Sturmian bounds for Li₈HeH₈³³⁺ as a centred cube with a larger concentric cube

Nucleus 1 (charge 2) is at the origin; nuclei 2–9 (charge 3) are 0.4 from the origin along (±1,±1,±1); nuclei 10–17 (charge 1) are 0.8 from the origin along (±1,±1,±1). They are held fixed. An electron in ℝ³, at distances r₁, …, r₁₇ from them, has H = −½Δ − 2/r₁ − 3/r₂ − … − 3/r₉ − 1/r₁₀ − … − 1/r₁₇ in atomic units. We enclose its ground energy E.

Certified bounds are rounded outwards (lower ones down, upper ones up), and the ratios Mv/v up for E's lower bound and down for its upper one. Gaps and percentages of −E come from the printed bounds.

The point group Oh makes the sites within {2–9} and {10–17} equivalent. The table gives the distances Rᵢⱼ, the potential of the other charges Zⱼ, and ⟨H⟩ (rounded up) in each nucleus's own 1s orbital. Distances, overlaps and matrices are shown rounded, but used unrounded.
site | to 1 | to 2–9 | to 10–17 | Σ Zⱼ/Rᵢⱼ | 1s energy
1 | – | 0.4 (×8) | 0.8 (×8) | 70.0 | −49.1
2 | 0.4 | 0.462 (×3), 0.653 (×3), 0.8 | 0.4, 0.766 (×3), 1.01 (×3), 1.2 | 52.2 | −51.2
10 | 0.8 | 0.4, 0.766 (×3), 1.01 (×3), 1.2 | 0.924 (×3), 1.31 (×3), 1.6 | 39.4 | −25.4
Site 2 gives E ≤ −51.2, and merging all 34 units of charge gives E ≥ −578.

In the inner product of −½Δ + k²/2, k/rᵢ = Σₙ Pᵢₙ/n, where Pᵢₙ projects on the n² Sturmians of shell n about site i (hydrogen orbitals, all with exponent k). So H ≥ −k²/2 exactly when K = Σ ZᵢPᵢₙ/n is at most k (Birman–Schwinger). Past shell N, replacing 1/n by 1/(N+1) raises K and gives a lower bound on E, while replacing it by 0 gives an upper bound. As Σₙ Pᵢₙ = 1, either leaves a finite matrix.

For N = 1, K ≤ 17 + ½Σ ZᵢPᵢ₁, and that sum's nonzero eigenvalues are those of Mᵢⱼ = S(Rᵢⱼ)Zⱼ, with the overlap S(R) = (1+kR)e^(−kR). For a positive v, the top one lies between the least and greatest (Mv)ᵢ/vᵢ (Collatz–Wielandt). At k = 18.8, S(0.4) = 0.0046, S(0.462) = 0.0016 and the rest are under 0.0005. With v = 1 the greatest ratio is 3.030. So K ≤ 17 + 3.030/2 ≤ 18.8, and E ≥ −176.72.
For the upper bound, K ≥ Σ ZᵢPᵢ₁. At k = 6.4, S(0.4) = 0.275, S(0.462) = 0.206, S(0.653) = 0.079, S(0.766) = 0.044, S(0.8) = 0.037, S(0.924) = 0.019, S(1.01) = 0.012, S(1.2) = 0.0040, S(1.31) = 0.0022 and the rest are under 0.0005. Here are M, with its columns summed over equivalent sites, and a v:
M | 1 | 2–9 | 10–17 | v | Mv/v
1 | 2 | 6.605 | 0.293 | 3 | 6.403
2 | 0.550 | 5.675 | 0.446 | 2 | 6.500
10 | 0.073 | 1.339 | 1.063 | 0 | –
So K reaches 6.403 ≥ 6.4, and E ≤ −20.48.

More shells, with k tuned, give these bounds in interval arithmetic. Only functions invariant under Oh are needed, as the ground state is positive.
N | functions | tail 34/(N+1) | lower | upper | gap/(−E) | time
1 | 3 | 17 | −172 | −21 | 228% | 20 ms
2 | 8 | 34/3 | −91.7 | −35.9 | 84% | 20 ms
3 | 15 | 17/2 | −72.4 | −49.0 | 35% | 20 ms
4 | 26 | 34/5 | −68.3 | −57.6 | 16% | 20 ms
6 | 62 | 34/7 | −66.6 | −64.6 | 3.0% | 30 ms
8 | 122 | 34/9 | −66.43 | −66.21 | 0.33% | 40 ms
12 | 332 | 34/13 | −66.384 | −66.333 | 0.077% | 0.2 s
16 | 704 | 2 | −66.374 | −66.352 | 0.033% | 0.8 s
20 | 1282 | 34/21 | −66.371 | −66.359 | 0.018% | 3.4 s
From N = 12 to 20 the gap falls like N^−2.8. The upper bound passes site 2's −51.2 by N = 4. An uncertified Ritz calculation in 591 Gaussians gives −66.358, a weaker upper bound.

A cut only misprices the weight beyond it. Here, uncertified, are the N = 20 trial state's weights ⟨Pᵢₙ⟩ in percent, the Gaussians' ⟨1/rᵢ⟩ = −∂E/∂Zᵢ, and the same derivative of the N = 2 lower bound.
site | n=1 | 2 | 3 | 4 | 5 | 6 | 7 | 8 | n>8 | ⟨1/rᵢ⟩ | at N=2
1 | 33.9 | 44.6 | 18.7 | 1.8 | 0.6 | <0.1 | 0.2 | 0.1 | 0.1 | 4.20 | 4.94
2 | 6.0 | 19.3 | 34.4 | 29.1 | 9.4 | 0.9 | 0.2 | 0.2 | 0.5 | 2.43 | 5.09
10 | <0.1 | 0.6 | 3.9 | 13.7 | 26.9 | 30.3 | 17.8 | 4.6 | 2.2 | 1.25 | 4.06
So ⟨−½Δ⟩ ≈ −66.36 + 2×4.20 + 24×2.43 + 8×1.25 ≈ 10. Cutting only some sites from 16 shells to 2 drops the lower bound from −66.38 to −75.58 for {2–9} (14% of −E), −75.17 for {10–17} (13%) and −66.42 for {1} (0.060%).

Multiplying every length by t, at N = 16, with the nuclear repulsion U ≥ 854.3/t:
t | E | gap/(−E) | E + U at least
0.25 | [−192.203, −192.186] | 0.0088% | 3224
0.5 | [−116.409, −116.390] | 0.016% | 1592
0.75 | [−84.306, −84.285] | 0.025% | 1054
1 | [−66.374, −66.352] | 0.033% | 787
1.25 | [−54.874, −54.849] | 0.046% | 628
1.5 | [−46.852, −46.824] | 0.060% | 522
2 | [−36.375, −36.339] | 0.099% | 390
E rises with t (Lieb–Simon), so each row's lower bound holds out to the next, starting from −578 at t = 0. That keeps E + U above Li²⁺'s −4.5 for all t ≤ 2.